A one-dimensional cluster A₂B₂ with contact forces

The real line holds two bosons A of mass 9 and two bosons B of mass 2. H = Σpᵢ²/2mᵢ + Σgᵢⱼδ(xᵢ − xⱼ) over six pairs (ħ = 1), where g(AA) = −3, g(AB) = −1 and g(BB) = −1. Is A₂B₂ stable, and where is the bottom E of its spectrum?

Decimal bounds, including those on the margin of stability, are rounded outwards (lower ones down, upper ones up). Percentages come from the printed bounds.

A pair of reduced mass μ has the cusp exp(−κ|x|), with κ = −μg: κ(AA) = 3 × 9/2 = 27/2, κ(AB) = 1 × 18/11 = 18/11 and κ(BB) = 1 × 1 = 1. So A₂ is bound at −½ × 27/2 × 3 = −81/4, AB is bound at −½ × 18/11 × 1 = −9/11 and B₂ is bound at −½ × 1 × 1 = −1/2.

Hall–Post: the internal kinetic energy is the sum of the pairs' relative ones with weights (mᵢ + mⱼ)/22, and each weight divides that pair's energy. That gives E ≥ −(81/4)/(9/11) − 4 × (9/11)/(1/2) − (1/2)/(2/11) = −749/22 ≥ −34.0455.

Barta: E is at least the least Hψ/ψ of any positive ψ. The product ψ of the six cusps cancels every δ, and decays in each gap at the rate a = Σκ of the pairs spanning it. With vᵢ = −∂ᵢ ln ψ/mᵢ, the four orderings up to reflection have
ordering | a | v | Hψ/ψ = −Σ½mv² | probability
AABB | 369/22, 72/11, 47/11 | −41/22, 25/22, 25/22, 47/22 | −15129/968 − 5625/968 − 625/484 − 2209/484 = −1201/44 | 0.4677
ABAB | 369/22, 391/22, 47/11 | −41/22, −1/2, 3/2, 47/22 | −15129/968 − 1/4 − 81/8 − 2209/484 = −1345/44 | 0.1723
ABBA | 369/22, 391/22, 369/22 | −41/22, −1/2, 1/2, 41/22 | −15129/968 − 1/4 − 1/4 − 15129/968 = −15371/484 | 0.0219
BAAB | 47/11, 391/22, 47/11 | −47/22, −3/2, 3/2, 47/22 | −2209/484 − 81/8 − 81/8 − 2209/484 = −14219/484 | 0.3381
The least value, in ABBA, proves E ≥ −15371/484 ≥ −31.7583. The probabilities go as 1/Πa, halved for ABBA and BAAB with no separate mirror image, and averaging with their unrounded values gives E ≤ −28.6612.

The v need not be a gradient. Squaring ∂ᵢ + mᵢvᵢ proves E ≥ −max Σ½mv² whenever the separation speeds of two neighbours, before and after their exchange, add up to at least −2g: 6 for AA, 2 for AB and 2 for BB. The optimum rounds to this, with v reversed and negated in mirror images.
ordering | v | Σ½mv²
AABB | −1.9, 1.1, 1.31, 2.31 | 28.7422
ABAB | −1.81, −0.37, 1.42, 2.15 | 28.57565
ABBA | −1.77, −0.5, 0.5, 1.77 | 28.6961
BAAB | −2.06, −1.5, 1.5, 2.06 | 28.7372
In AABB, for instance, AA has 2 × 3 = 6, AB has 0.21 + 1.79 = 2 with ABAB and BB has 2 × 1 = 2. Hence E ≥ −28.7422.

For an upper bound, let the rate in a gap depend freely on the two groups that it separates: a = 16.8 for A–AB₂, 4.3 for B–A₂B, 6.9 for A₂–B₂ and 17.6 for AB–AB.
ordering | probability | v | Σ½mv² | contacts Σga
AABB | 0.4529 | −28/15, 1.1, 1.3, 2.15 | 27.44 | −50.4 − 6.9 − 4.3 = −61.6
ABAB | 0.1776 | −28/15, −0.4, 133/90, 2.15 | 30.29 | −16.8 − 17.6 − 4.3 = −38.7
ABBA | 0.0227 | −28/15, −0.4, 0.4, 28/15 | 31.68 | −16.8 − 17.6 − 16.8 = −51.2
BAAB | 0.3468 | −2.15, −133/90, 133/90, 2.15 | 28.90 | −4.3 − 52.8 − 4.3 = −61.4
The unrounded entries give E ≤ −28.6810, and sums of 3, 8 and 24 such functions, with identical particles told apart and then symmetrized, give −28.6855, −28.6909 and −28.6930 (0.60 s).

Against E ≤ −28.6930, relative gaps are 19% for Hall–Post, 11% for Barta and 0.055% for the unrounded v, whose bound is −28.7089 (7 ms). Uncertified, the optimum's multipliers (and the trial state) give probability 0.431 (0.443) to AABB, 0.362 (0.355) to BAAB and 0.182 (0.179) to ABAB, the trial state's three likeliest orderings, while ⟨δ⟩ is 13.76 (13.75) for AA, 3.44 (3.44) for AB and 2.40 (2.37) for BB.

The same bound on the fragments gives thresholds of at least −23.4507 for B + A₂B, −83/4 for A₂ + B₂, at least −2.8572 for A + AB₂ and −18/11 for AB + AB. So A₂B₂ is stable, by at least 5.2423, or about 18% of |E|.